# Turning a rounded numerical certificate into a proof: one Si–H σ bond and one lone pair of silylamine

Silylamine (H₅NSi, SMILES N[SiH3]). Bond lengths in Å: Si–H6 1.47. We keep 4 electrons in 3 localized RHF/6-31G orbitals, and freeze the other 22. Filled in the mean field: 1 = σ(Si–H6), 2 = sp(N). Empty: 3 = σ*(Si–H6).

H = Σ h_pq E_pq + ½ Σ (pq|rs) (E_pq E_rs − δ_qr E_ps), where E_pq = a†_p↑ a_q↑ + a†_p↓ a_q↓. It is defined by these rounded integrals, in units of 10 millihartree, with h_pq = h_qp and (pq|rs) = (qp|rs) = (rs|pq). Any others are zero.
h11 = −154, h22 = −149, h33 = −90, h12 = 3, h13 = 3, h23 = −2
(11|11) = 57, (11|22) = 21, (11|33) = 49, (22|22) = 65, (22|33) = 25, (33|33) = 46
(13|13) = 12, (23|23) = 2
(11|12) = 1, (11|13) = −9, (11|23) = −4, (22|12) = −1, (22|13) = 3, (22|23) = 8, (33|12) = 1, (33|13) = −7, (33|23) = −2
(12|13) = −2, (13|23) = 1

Proved bounds are rounded outwards, and the gaps between them come from the printed numbers. Means, estimates and other approximate numbers below are rounded one at a time, so a list of them can miss its exact total in the last digit, and one that shows as zero may just be small.

Let E be the lowest energy of 4 electrons with total spin 0. A numerical solver can find a sum of squares that nearly equals H − L, but its output is inexact, so it proves nothing as it stands. The aim is to repair it while giving up as little of L as possible. We keep very few digits here, so that the cost of each step shows.

## A trial state

H is small enough to diagonalize numerically, so we use the ground state and its energy to choose a short trial state, allowing up to nine configurations and 30 determinants in all. For an upper bound, mix these configurations, where |↑↓2⟩ means a†_1↑ a†_2↓ a†_3↑ a†_3↓ acting on the vacuum, and so on:
φ1 = |220⟩
φ2 = |022⟩
φ3 = |↑↓2⟩ − |↓↑2⟩
The determinant |220⟩ has the energy −2·154 − 2·149 + 57 + 65 + 4·21 = −400. By the Slater–Condon rules, the lower triangle of ⟨φi|H + 400|φj⟩ is
φ1: 0
φ2: 12, 129
φ3: −2, 6, 236
Take ψ = 100 φ1 − 9 φ2 + φ3. Then ⟨ψ|H + 400|ψ⟩ = −11423 and ⟨ψ|ψ⟩ = 10083, so E ≤ −400 − 11423/10083 ≤ −401.13.

## The solver's answer

Let e_pqrs = E_pq E_rs − δ_qr E_ps, n_p = E_pp and T_pq = E_pq + E_qp, with numbers in place of subscripts, as in e1123, let N count the electrons, and let S² be the square of their total spin. P_pp = a_p↓ a_p↑ and P_pq = a_q↓ a_p↑ + a_p↓ a_q↑ remove singlet pairs. R_pq = (√2 a_q↑ a_p↑, a_q↓ a_p↑ + a_q↑ a_p↓, √2 a_q↓ a_p↓) removes a triplet pair. S_pq = ½ a_p† σ a_q, with σ the Pauli matrices, is a spin vector. Products of vectors are summed over their components. We give the solver a small penalty, refined over three runs, that favours using fewer operators. Here we let the solver use only one-electron operators and the adjoints of the P and R. The solver says that H − L ≈ Σ G_XY X†Y + Z, with L = −401.16, where
Z = (N − 4)(−75.4 + 39.2 n1 − 1.7 n2 + 33.7 n3 + 0.4 T12 − 2.7 T13 − 2.2 T23) + 14.3 S²
vanishes on the states in question. G should be positive semidefinite, which would make the first part a sum of squares. It has these blocks, shown by their lower triangles.

Block 1:
P11†: 0.5
P22†: 6.4, 89.1
P33†: 0.1, 1.6, 0
P12†: −0.2, −2.1, 0, 0.1
P13†: 0, −0.3, 0, 0, 0
P23†: 0.7, 9.6, 0.2, −0.2, 0, 1

Block 2:
R12†: 0
R13†: −0.2, 1.3
R23†: 0, −0.1, 0

Block 3:
n1: 0.4
E12: 0.3, 0.2
E13: −3.6, −1.7, 36.3
E21: −1.2, −1.8, 2.1, 18.2
n2: −0.4, −0.3, 3.5, 1.2, 0.4
E23: −0.5, 0, 2.1, −1.2, 0.5, 15.5
E31: −0.3, −0.2, 3.4, 0.2, 0.3, 0.4, 0.3
E32: 0, 0, 0.4, 0, 0, 0.2, 0, 0
n3: 0.2, 0, −2.9, 1, −0.2, −0.3, −0.3, 0, 0.3

Block 4:
S11: 0.8
S12: 0, 0.3
S13: 3.5, 2.4, 36.7
S21: −2.2, 1.8, 6.3, 17.1
S22: −0.2, 0, −1.1, 0.3, 0.1
S23: 0.5, −0.4, −0.7, −3.6, −0.1, 0.8
S31: −0.3, −0.2, −3.4, −0.6, 0.1, 0.1, 0.3
S32: 0, 0, −0.4, 0, 0, 0, 0, 0
S33: −0.2, 0.3, 1.7, 2.4, 0, −0.5, −0.2, 0, 0.3

## What is wrong with it

First, the identity isn't exact. To find the error ε = H − L − Z − Σ G X†Y, put everything in normal order, using
P_pr†P_qs = e_pqrs + e_psrq, halved for each P with two equal indices
R_pr†R_qs = e_pqrs − e_psrq
E_qp†E_rs = e_pqrs + δ_qr E_ps
S_qp†S_rs = ¾ δ_qr E_ps − ¼ e_pqrs − ½ e_psrq
The adjoints of P and R give the same two-electron terms, along with one-electron terms and constants from their commutators. An operator and its adjoint have the same mean in a real state, so we count them together. For example, here are a few coefficients in H, less those in Z and in each block that has them:
e1111: 28.5 − 28.475 − 0.25 − 0.4 + 0.6 = −0.025
e1123: −8 + 4.4 + 0.4 + 1 + 2.05 = −0.15
e1331: 12 + 14.3 + 1.3 − 36.6 + 9.05 = 0.05
e2222: 32.5 + 12.425 − 44.55 − 0.4 + 0.075 = 0.05
e2223: 16 + 4.4 − 19.2 − 1 − 0.15 = 0.05
Altogether,
ε = −0.04 + 0.225 E11 − 0.25 E12 + 0.05 E13 − 0.125 E22 + 0.15 E23 + 0.225 E33 − 0.025 e1111 + 0.1 e1112 − 0.05 e1122 − 0.15 e1123 − 0.05 e1133 − 0.1 e1212 − 0.05 e1213 − 0.05 e1221 + 0.05 e1222 + 0.05 e1233 + 0.1 e1322 − 0.05 e1323 + 0.05 e1331 − 0.05 e1332 + 0.05 e1333 + 0.05 e2222 + 0.05 e2223 − 0.05 e2233 − 0.15 e2333 − 0.05 e3333

Second, an optimal G has eigenvalues at zero, and rounding pushes some of them below it. The blocks' lowest eigenvalues, rounded down and checked exactly, are −0.068, −0.038, −0.144 and −0.114.

## The crudest repair

The mean of each E is at most 2 in size, and that of each e at most 4. Adding up the sizes of the coefficients gives ε ≥ −0.04 − 2·1.025 − 4·1.325 = −7.39. A block whose lowest eigenvalue is −η is at least −η Σ X†X, and each X†X is at most its largest eigenvalue:
block 1: Σ X†X ≤ 1 + 1 + 1 + 2 + 2 + 2 = 9
block 2: Σ X†X ≤ 6 + 6 + 6 = 18
block 3: Σ X†X ≤ 4 + 2 + 2 + 2 + 4 + 2 + 2 + 2 + 4 = 24
block 4: Σ X†X ≤ 0.75 + 1.5 + 1.5 + 1.5 + 0.75 + 1.5 + 1.5 + 1.5 + 0.75 = 11.25
So E ≥ −401.16 − 7.39 − 9·0.068 − 18·0.038 − 24·0.144 − 11.25·0.114 = −414.5845.

## Using the number of pairs

That allows every term of ε to be as bad as the limits of 2 and 4 permit, all at once, although its mean in ψ is only about 0.11. A better way is to treat ε like a Hamiltonian. For a fixed number of particles it is a constant plus a sum over pairs, with its one-particle part shared among each particle's partners. So it is at least that constant, plus the number of singlet pairs times the lowest singlet eigenvalue of that two-particle matrix, and the same for triplets. Here the electrons form 3 singlet and 3 triplet pairs, and the 2 holes 1 and 0. With the eigenvalues rounded down,
by electrons, ε ≥ −0.04 − 3·0.135 − 3·0.06 = −0.625
by holes, ε ≥ −0.04 − 0.202 = −0.242

The same method applies to the sum of the terms −η Σ X†X, whose mean in ψ is about −2.14. By electrons, it is at least −1.296 − 3·0.424 + 3·0.098 = −2.274. By holes, it is at least −1.728 − 0.478 = −2.206. So E ≥ −401.16 − 0.242 − 2.206 = −403.608.

## Letting the pair blocks absorb the errors

An error only matters in the directions where G is nearly zero. Elsewhere G can absorb it for nothing. The blocks of P and R are themselves a two-particle matrix for electrons, and those of their adjoints are one for holes. So add ε, and the terms −η Σ X†X of all the other blocks, to one of these before taking its lowest eigenvalues.
With blocks 1 and 2, by holes, the sum is at least −1.768 − 0.503 = −2.271.
So E ≥ −401.16 − 2.271 = −403.431.

## Raising only the cheap diagonal entries

Adding η to every diagonal entry of a block costs η times the mean of Σ X†X. It may be cheaper to raise only the entries that its negative directions need, and among those to prefer an X†X with a small mean in ψ.
In block 3 the means are about 3.97, 0.02, 0.02, 0.00, 4.00, 0.00, 1.98, 1.98 and 0.03. Adding 0.03 for n1, 0.68 for E12, 3.83 for E13, 0.08 for E31, 0.13 for E32 and 0.14 for n3 makes it positive.
In block 4 the means are about 0.00, 0.01, 0.01, 0.00, 0.00, 0.00, 1.49, 1.49 and 0.00. Adding 0.29 for S11, 0.19 for S12, 0.02 for S22, 0.17 for S23, 0.09 for S31, 0.07 for S32 and 0.18 for S33 makes it positive.
With these in place of the terms in η, the sum by holes is at least −0.72 − 9.145 = −9.865. So E ≥ −401.16 − 9.865 = −411.025.

## Writing out the squares instead

Another way to make a block positive is to write it as explicit squares. Complete the square on its largest diagonal entry, round the coefficients, and repeat until only rounding errors are left. Squares are positive however they are rounded, and what is left of the block joins ε.
block 3: 36.3|E13 − 0.1 n1 − 0.05 E12 + 0.06 E21 + 0.1 n2 + 0.06 E23 + 0.09 E31 + 0.01 E32 − 0.08 n3|² + 18.1|E21 − 0.05 n1 − 0.09 E12 + 0.05 n2 − 0.07 E23 + 0.06 n3|² + 15.3|E23 − 0.02 n1 + 0.02 n2 + 0.01 E31 + 0.01 E32|²
block 4: 36.7|S13 + 0.1 S11 + 0.07 S12 + 0.17 S21 − 0.03 S22 − 0.02 S23 − 0.09 S31 − 0.01 S32 + 0.05 S33|² + 16|S21 − 0.18 S11 + 0.08 S12 + 0.03 S22 − 0.22 S23 + 0.13 S33|²
With no terms in η, the sum by holes is then at least −0.02992 − 0.596 = −0.62592. So E ≥ −401.16 − 0.62592 = −401.78592.

## What each repair costs

| repair | loss from L, in millihartree |
| --- | --- |
| adding up the sizes | 134 |
| counting pairs | 24.5 |
| absorbing the errors | 22.7 |
| raising only the cheap entries | 98.7 |
| writing out the squares | 6.26 |

## Result

So, rounding outwards, −401.79 ≤ E ≤ −401.13 is proved for this Hamiltonian. The window is 0.66 wide (about 6.6 millihartree). Diagonalizing in floating point gives E ≈ −401.16, which isn't part of the proof.

# The same method for 3 electrons in 3 orbitals of Si₄⁺ as a straight chain with spacing 2.75 Å

Si₄⁺, as a straight chain with spacing 2.75 Å. We keep 3 electrons in 3 localized ROHF/cc-pVDZ orbitals of the doublet, and freeze the other 52. Filled in the mean field: 1 = p(Si1) + p(Si2) + p(Si3) + p(Si4). Half filled: 2 = p(Si1) − p(Si4). Empty: 3 = π*(Si3–Si4).

H = Σ h_pq E_pq + ½ Σ (pq|rs) (E_pq E_rs − δ_qr E_ps), where E_pq = a†_p↑ a_q↑ + a†_p↓ a_q↓. It is defined by these rounded integrals, in units of 5 millihartree, with h_pq = h_qp and (pq|rs) = (qp|rs) = (rs|pq). Any others are zero.
h11 = −138, h22 = −137, h33 = −120, h23 = 1
(11|11) = 36, (11|22) = 36, (11|33) = 37, (22|22) = 39, (22|33) = 34, (33|33) = 59
(12|12) = 20, (13|13) = 8, (23|23) = 7
(22|13) = −3, (22|23) = 2, (33|12) = −13, (33|13) = 9, (33|23) = −2
(12|23) = −7, (13|23) = −6

Let E be the lowest energy of 3 electrons with total spin 1/2.

## A trial state

H is small enough to diagonalize numerically, so we use the ground state and its energy to choose a short trial state, allowing up to nine configurations and 30 determinants in all. For an upper bound, mix these configurations, where |2↑0⟩ means a†_1↑ a†_1↓ a†_2↑ acting on the vacuum, and so on:
φ1 = |2↑0⟩
φ2 = |↑↑↓⟩ − |↑↓↑⟩
φ3 = |0↑2⟩
φ4 = |↑02⟩
φ5 = |↑20⟩
φ6 = |20↑⟩
φ7 = |02↑⟩
The determinant |2↑0⟩ has the energy −2·138 − 137 + 36 + 2·36 − 20 = −325. By the Slater–Condon rules, the lower triangle of ⟨φi|H + 325|φj⟩ is
φ1: 0
φ2: 10, 60
φ3: 8, −20, 68
φ4: 6, −2, −20, 72
φ5: 0, 6, 6, 7, 4
φ6: 1, 19, 0, −9, 7, 31
φ7: 0, 1, −1, 7, 1, 20, 31
Take ψ = 50 φ1 − 12 φ2 − 14 φ3 − 11 φ4 + 26 φ5 − 5 φ6 + 4 φ7. Then ⟨ψ|H + 325|ψ⟩ = −22891 and ⟨ψ|ψ⟩ = 3822, so E ≤ −325 − 22891/3822 ≤ −330.98.

## The solver's answer

The solver says that H − L ≈ Σ G_XY X†Y + Z, with L = −331.12, where
Z = (N − 3)(−81.6 + 10.1 n1 + 6.6 n2 + 22.3 n3 − 8.6 T12 + 4.8 T13 − 0.1 T23)
vanishes on the states in question. G should be positive semidefinite, which would make the first part a sum of squares. It has these blocks, shown by their lower triangles.

Block 1:
P11: 0.3
P22: 0.5, 0.8
P33: 2, 2.4, 13.3
P12: −0.2, −0.7, −0.4, 1.3
P13: 0.4, −0.4, 4.7, 2.4, 6.5
P23: 0, 0.9, −2.7, −2.8, −6.5, 6.9

Block 2:
P11†: 15.7
P22†: 19.3, 24.4
P33†: 1.2, 1.6, 0.6
P12†: 8.4, 8.8, −1.9, 18.4
P13†: −6, −8, −0.8, −0.8, 3.1
P23†: 0.2, 0.9, 0.7, −4.1, −1, 1.3

Block 3:
E12: 0.4
E13: −0.5, 0.8
E21: 0.2, −0.3, 0.1
n2: 0.3, −0.5, 0.2, 0.3
E23: 0.1, −0.2, 0.1, 0.1, 0
E31: −0.2, 0.2, −0.1, −0.1, −0.1, 0.1
n3: −0.3, 0.5, −0.2, −0.3, −0.1, 0.1, 0.3

Block 4:
S11: 0.2
S12: −0.4, 0.8
S13: −1.4, 2.7, 9.4
S21: −0.1, 0.1, 0.4, 0
S22: −0.1, 0.1, 0.3, 0, 0
S23: 0.9, −1.8, −6.2, −0.3, −0.2, 4.1
S31: 0.4, −0.8, −2.9, −0.1, −0.1, 1.9, 0.9
S32: −0.4, 0.9, 2.9, 0.1, 0.1, −2, −0.9, 0.9
S33: −0.1, 0.2, 0.7, 0, 0, −0.5, −0.2, 0.2, 0.1

## What is wrong with it

First, the identity isn't exact.
For example, here are a few coefficients in H, less those in Z and in each block that has them:
e1133: 37 − 32.4 − 6.5 − 3.1 + 5.1 = 0.1
e1233: −26 + 17.2 + 13 + 2 + 1 − 7 = 0.2
e2223: 4 + 0.2 − 1.8 − 1.8 − 0.2 − 0.15 = 0.25
e2333: −4 + 0.2 + 5.4 − 1.4 + 0.2 − 0.45 = −0.05
e3333: 29.5 − 22.3 − 6.65 − 0.3 − 0.3 + 0.075 = 0.025
Altogether,
ε = 0.02 − 0.025 E11 − 0.45 E12 − 0.15 E13 − 0.075 E22 − 0.05 E23 − 0.1 E33 + 0.05 e1111 + 0.05 e1112 + 0.1 e1113 − 0.05 e1122 − 0.15 e1123 + 0.1 e1133 − 0.05 e1212 − 0.1 e1221 + 0.15 e1222 + 0.1 e1223 − 0.2 e1231 + 0.05 e1232 + 0.2 e1233 + 0.05 e1313 + 0.1 e1322 − 0.025 e1331 + 0.05 e1332 + 0.15 e1333 + 0.25 e2223 + 0.05 e2332 − 0.05 e2333 + 0.025 e3333

Second, an optimal G has eigenvalues at zero, and rounding pushes some of them below it. The blocks' lowest eigenvalues, rounded down and checked exactly, are −0.081, −0.071, −0.089 and −0.118.

## The crudest repair

Adding up the sizes of the coefficients gives ε ≥ 0.02 − 2·0.85 − 4·2.1 = −10.08. A block whose lowest eigenvalue is −η is at least −η Σ X†X, and each X†X is at most its largest eigenvalue:
block 1: Σ X†X ≤ 1 + 1 + 1 + 2 + 2 + 2 = 9
block 2: Σ X†X ≤ 1 + 1 + 1 + 2 + 2 + 2 = 9
block 3: Σ X†X ≤ 2 + 2 + 2 + 4 + 2 + 2 + 4 = 18
block 4: Σ X†X ≤ 0.75 + 1.5 + 1.5 + 1.5 + 0.75 + 1.5 + 1.5 + 1.5 + 0.75 = 11.25
So E ≥ −331.12 − 10.08 − 9·0.081 − 9·0.071 − 18·0.089 − 11.25·0.118 = −345.4975.

## Using the number of pairs

That allows every term of ε to be as bad as the limits of 2 and 4 permit, all at once, although its mean in ψ is only about 0.02. A better way is to treat ε like a Hamiltonian. Here the electrons form 1.5 singlet and 1.5 triplet pairs, and the 3 holes 1.5 and 1.5. With the eigenvalues rounded down,
by electrons, ε ≥ 0.02 − 1.5·0.376 − 1.5·0.155 = −0.7765
by holes, ε ≥ 0.12 − 1.5·0.411 − 1.5·0.127 = −0.687

The same method applies to the sum of the terms −η Σ X†X, whose mean in ψ is about −1.20. By electrons, it is at least −0.639 − 1.5·0.58 − 1.5·0.127 = −1.6995. By holes, it is at least −1.441 − 1.5·0.372 + 1.5·0.17 = −1.744. So E ≥ −331.12 − 0.687 − 1.6995 = −333.5065.

## Letting the pair blocks absorb the errors

The blocks of P and R are themselves a two-particle matrix for electrons, and those of their adjoints are one for holes. So add ε, and the terms −η Σ X†X of all the other blocks, to one of these before taking its lowest eigenvalues.
With block 1, by electrons, the sum is at least −0.619 − 1.5·0.535 − 1.5·0.275 = −1.834.
With block 2, by holes, the sum is at least −1.321 − 1.5·0.159 + 1.5·0.097 = −1.414.
So E ≥ −331.12 − 1.414 = −332.534.
We try the remaining repairs only by holes.

## Raising only the cheap diagonal entries

In block 1 the means are about 0.66, 0.18, 0.08, 0.87, 0.08 and 0.21. Adding 0.12 for P11, 0.05 for P22, 0.04 for P12, 0.05 for P13 and 0.06 for P23 makes it positive.
In block 3 the means are about 0.27, 0.18, 0.74, 1.50, 0.27, 1.53 and 0.42. Adding 0.1 for E12, 0.14 for E13, 0.09 for E21, 0.11 for E23 and 0.06 for E31 makes it positive.
In block 4 the means are about 0.21, 0.21, 0.13, 0.55, 0.59, 0.09, 1.15, 0.76 and 0.06. Adding 0.16 for S11, 0.12 for S12, 0.07 for S13, 0.09 for S21, 0.09 for S22, 0.25 for S23, 0.02 for S31, 0.1 for S32 and 0.09 for S33 makes it positive.
With these in place of the terms in η, the sum by holes is at least −0.35 − 1.5·0.379 − 1.5·0.168 = −1.1705. So E ≥ −331.12 − 1.1705 = −332.2905.

## Writing out the squares instead

block 1: 13.3|P33 + 0.15 P11 + 0.18 P22 − 0.03 P12 + 0.35 P13 − 0.2 P23|² + 6.37|P23 + 0.06 P11 + 0.22 P22 − 0.45 P12 − 0.87 P13|²
block 3: 0.8|E13 − 0.63 E12 − 0.38 E21 − 0.63 n2 − 0.25 E23 + 0.25 E31 + 0.63 n3|²
block 4: 9.4|S13 − 0.15 S11 + 0.29 S12 + 0.04 S21 + 0.03 S22 − 0.66 S23 − 0.31 S31 + 0.31 S32 + 0.07 S33|²
With no terms in η, the sum by holes is then at least 0.249394 − 1.5·0.256 − 1.5·0.205 = −0.442106. So E ≥ −331.12 − 0.442106 = −331.562106.

## What each repair costs

| repair | loss from L, in millihartree |
| --- | --- |
| adding up the sizes | 71.9 |
| counting pairs | 11.9 |
| absorbing the errors | 7.07 |
| raising only the cheap entries | 5.85 |
| writing out the squares | 2.21 |

## Result

So, rounding outwards, −331.57 ≤ E ≤ −330.98 is proved for this Hamiltonian. The window is 0.59 wide (about 2.9 millihartree). Diagonalizing in floating point gives E ≈ −330.99, which isn't part of the proof.